A local average in the hard-core lattice gas on a two-dimensional net with coordination 3 and 4

The infinite net has sites A, B, C and D in each cell (x,y). The bonds are A–B, A–C, A–D(0,−1), A–D(1,−1), B–C(−1,0), B–D, C–D and their translates, where a bare letter means cell 0. Each site holds n = 0 or 1 particles. The Boltzmann weight has a factor (1 − nᵢnⱼ) for each bond and (1/2)^nᵢ for each site. Bound ⟨nᵢ⟩ on site B, averaged over the lattice's symmetries, in any periodic Gibbs state.

Bounds are rounded outwards (lower ones down, upper ones up), and the gaps between them come from the printed numbers.

Averaging over lattice symmetries keeps a state Gibbs. In a Gibbs state any finite set of free sites has Boltzmann probabilities given its boundary (the Dobrushin–Lanford–Ruelle equations), but the boundary's distribution is unknown. So any quantity's average lies between its least and greatest conditional mean, and terms that average to zero by symmetry may be added to it first. The tables give these conditional means, with one boundary state for each distinct row of means, and in each ⟨X⟩ is the wanted average. Boundary states that break an exclusion, or leave the free sites no allowed state, cannot occur and are left out.

Let site 0 = B be free, with the boundary 1 = A, 2 = C(−1,0), 3 = D. Take X = n₀ and Y = n₂. By symmetry ⟨X⟩ = ⟨Y⟩.
boundary | odds 0:1 | X | Y | X − (X − Y) | X − (1/4)(X − Y)
000 | 2:1 | 1/3 | 0 | 0 | 1/4
001 | 1:0 | 0 | 0 | 0 | 0
010 | 1:0 | 0 | 1 | 1.000 | 1/4
X − (X − Y) is least at 000 and 001, so ⟨X⟩ ≥ 0. X − (1/4)(X − Y) is greatest at 000 and 010, so ⟨X⟩ ≤ 1/4.

Let sites 0 = A and 1 = B be free, with the boundary 2 = C, 3 = D(0,−1), 4 = D(1,−1), 5 = C(−1,0), 6 = D. Take X = n₁, Y = n₅, V = n₀ and W = n₆. By symmetry ⟨X⟩ = ⟨Y⟩ and ⟨V⟩ = ⟨W⟩.
boundary | odds 00:01:10 | X | Y | V | W | X − (3/14)(X − Y) − (3/14)(V − W) | X − (1/4)(X − Y)
00000 | 2:1:1 | 1/4 | 0 | 1/4 | 0 | 1/7 | 0.188
00001 | 2:0:1 | 0 | 0 | 1/3 | 1 | 1/7 | 0
00010 | 2:0:1 | 0 | 1 | 1/3 | 0 | 1/7 | 1/4
00011 | 2:0:1 | 0 | 1 | 1/3 | 1 | 0.357 | 1/4
00100 | 2:1:0 | 1/3 | 0 | 0 | 0 | 0.262 | 1/4
00101 | 1:0:0 | 0 | 0 | 0 | 1 | 0.214 | 0
00110 | 1:0:0 | 0 | 1 | 0 | 0 | 0.214 | 1/4
00111 | 1:0:0 | 0 | 1 | 0 | 1 | 0.429 | 1/4
X − (3/14)(X − Y) − (3/14)(V − W) is least at 00000, 00001 and 00010, so ⟨X⟩ ≥ 1/7. X − (1/4)(X − Y) is greatest at 00010, 00011 and three other rows, so ⟨X⟩ ≤ 1/4.

Let sites 0 = A, 1 = B and 2 = C be free, with the boundary 3 = D(0,−1), 4 = D(1,−1), 5 = C(−1,0), 6 = D, 7 = B(1,0). Take X = (n₁ + n₂)/2, Y = (n₅ + n₇)/2, V = n₀ and W = n₆. By symmetry ⟨X⟩ = ⟨Y⟩ and ⟨V⟩ = ⟨W⟩.
boundary | odds 000:001:010:011:100 | X | Y | V | W | X − (16/63)(X − Y) − (6/25)(V − W) | X − (1/4)(X − Y)
00000 | 4:2:2:1:2 | 3/11 | 0 | 2/11 | 0 | 923/5775 | 0.205
00001 | 2:0:1:0:1 | 1/8 | 1/2 | 1/4 | 0 | 0.160 | 0.219
00010 | 2:0:0:0:1 | 0 | 0 | 1/3 | 1 | 0.160 | 0
00011 | 2:0:0:0:1 | 0 | 1/2 | 1/3 | 1 | 0.287 | 0.125
00101 | 2:0:0:0:1 | 0 | 1 | 1/3 | 0 | 0.174 | 1/4
00111 | 2:0:0:0:1 | 0 | 1 | 1/3 | 1 | 0.414 | 1/4
01000 | 4:2:2:1:0 | 1/3 | 0 | 0 | 0 | 0.249 | 1/4
01001 | 2:0:1:0:0 | 1/6 | 1/2 | 0 | 0 | 0.251 | 1/4
01010 | 1:0:0:0:0 | 0 | 0 | 0 | 1 | 0.240 | 0
01011 | 1:0:0:0:0 | 0 | 1/2 | 0 | 1 | 0.367 | 0.125
01101 | 1:0:0:0:0 | 0 | 1 | 0 | 0 | 0.254 | 1/4
01111 | 1:0:0:0:0 | 0 | 1 | 0 | 1 | 0.494 | 1/4
X − (16/63)(X − Y) − (6/25)(V − W) is least at 00000, so ⟨X⟩ ≥ 923/5775. X − (1/4)(X − Y) is greatest at 00101, 00111 and four other rows, so ⟨X⟩ ≤ 1/4.

Using every such identity gives a linear program for the boundary states' probabilities. Each row below adds one set of free sites, which replaces any that it contains. Gaps are relative to |⟨nᵢ⟩|, which is 0.196 at the last row's midpoint.
region added | unknowns | ⟨nᵢ⟩ ≥ | ⟨nᵢ⟩ ≤ | gap | time
each single site | 16 | 0.124 | 0.250 | 64% | 0.03 s
C(−1,0), B | 17 | 0.124 | 0.233 | 56% | 0.02 s
A, B | 31 | 0.166 | 0.205 | 20% | 0.03 s
D(0,−1), A | 67 | 0.174 | 0.205 | 16% | 0.07 s
A, B, C | 63 | 0.186 | 0.205 | 9.7% | 0.06 s
C(−1,0), A, B | 92 | 0.191 | 0.202 | 5.6% | 0.1 s
A, B, C, B(1,0) | 84 | 0.1917 | 0.2003 | 4.4% | 0.05 s
C(−1,0), A, B, C, B(1,0) | 78 | 0.1926 | 0.2003 | 3.9% | 0.04 s
A, B, C, A(1,0), B(1,0), C(1,0) | 150 | 0.1930 | 0.1985 | 2.8% | 0.1 s
A, B, C, A(1,0), B(1,0), C(1,0), B(2,0) | 228 | 0.1932 | 0.1985 | 2.7% | 0.2 s

In row 10, the range is [0.0000, 0.3334] from one region and its own symmetries alone, [0.1744, 0.2032] with identities between single sites and [0.1929, 0.1985] with those between pairs. The largest shifts, in total variation, that each neighbour alone can cause in a site's distribution sum to as much as 4×1/3 ≈ 1.33, so Dobrushin's criterion does not apply. With the weight (1/2)^(nᵢ) changed to w^(nᵢ), row 10 gives [0.1176, 0.1190] at w = 1/5, [0.1581, 0.1611] at w = 1/3, [0.2189, 0.2265] at w = 2/3 and [0.2351, 0.2447] at w = 4/5.